Self-gravitating matter in 3D: 28 fermions with 10, 9 and 9 in three internal states

In the 3D continuum, with ħ = G = m = 1, 28 fermions with 10, 9 and 9 in three internal states have H = Σ pᵢ²/2 − Σ 1/rᵢⱼ, with 378 pairs. Bound the lowest energy E at zero total momentum.

Final and intermediate bounds are rounded outwards (lower ones down, upper ones up). Gaps come from the printed bounds.

1. Pairs. Since Σ pᵢ² = Σ (pᵢ − pⱼ)²/28, H is 1/14 of a sum over pairs of −∇² − 14/r, whose lowest even and odd levels are −49 and −49/4. Ignoring the Pauli principle, E ≥ −27·49 = −1323.
The swaps of internal states sum to at least the total content (column − row) of the Young diagram with rows 10, 9, 9, which is 45 + 27 + 18 = 90. So on average at least 234 pairs are odd in space, and E ≥ −(1/14)(144·49 + 234·(49/4)) = −2835/4 ≥ −708.8.

2. Each particle as a nucleus. Following Lévy-Leblond, H = Σᵢ Σⱼ (pⱼ²/54 − 1/(2rᵢⱼ)) over j ≠ i. For each i the other 27 are independent fermions with levels −27/(8n²), where n = 1, 2, 3, … has 1, 4, 9, … orbitals.
For 28 choices of i they fill the shells as 3, 12, 12, and Σ 1/n² = 3 + 12/4 + 12/9 = 22/3.
So E ≥ −(27/8)·(28·(22/3)) = −693.

3. A determinant. Fill the unit oscillator's orbitals, labelled by Cartesian quanta: (0,0,0) (1,0,0) (0,1,0) (0,0,1) (2,0,0) (1,1,0) (1,0,1) (0,2,0) (0,1,1) (0,0,2) for one internal state; (0,0,0) (1,0,0) (0,1,0) (0,0,1) (2,0,0) (1,1,0) (1,0,1) (0,2,0) (0,0,2) for two internal states. The pair distribution follows from the form factors ⟨a|e^(ik·r)|b⟩, quoted without e^(−x/2), where x = k²/2. Each mode contributes the Laguerre polynomial Lₙ(y) on the diagonal, and the squared modulus (m!/n!)y^(n−m)[Lₘ^(n−m)(y)]² between m < n quanta, with y half the square of that component of k.
Averaged over directions, the square of the diagonal form factors' sum is 784 − 2296x/3 + 791x²/3 − 1311x³/35 + 793x⁴/420.
Exchange removes the sum of all squared moduli, 10 + 5x² − x³ + x⁴/4 (one internal state) and 9 + 59x²/15 − 5x³/7 + 27x⁴/140 (each of two internal states).
Halving the rest, Σ⟨e^(ik·rᵢⱼ)⟩ = (378 − 1148x/3 + 125.4x² − 613x³/35 + 263x⁴/420)e^(−x). By Fourier transformation, xʲe^(−x) adds to ⟨rˢ⟩ the Gaussian's value times (−s/2)(1 − s/2)…(j − 1 − s/2).
In Σ⟨1/rᵢⱼ⟩ the powers of x count as 1, 1/2, 3/4, 15/8, … times √(2/π), which gives (378 − 574/3 + 94.05 − 1839/56 + 263/64)·√(2/π) ≥ 201.05.
No particle can lose a quantum, so the centre of mass is in its ground state, and the relative motion has the oscillator energy 41 + 81/2 = 163/2, half of it kinetic.
The best dilation gives E ≤ −201.05²/163 ≤ −247.9. Jensen's inequality with Σ⟨rᵢⱼ²⟩ = 2282 would have given only −378³/(2282·163) ≤ −145.2.

Result: −693 ≤ E ≤ −247.9. Relative to the trial state's total binding, 247.9, the gaps are 434% (pairs), 186% (even and odd pairs) and 180% (Lévy-Leblond). As bosons in one Gaussian, the 28 would reach −(378·√(2/π))²/81 ≤ −1122.9, so the Pauli principle costs at least 429.9.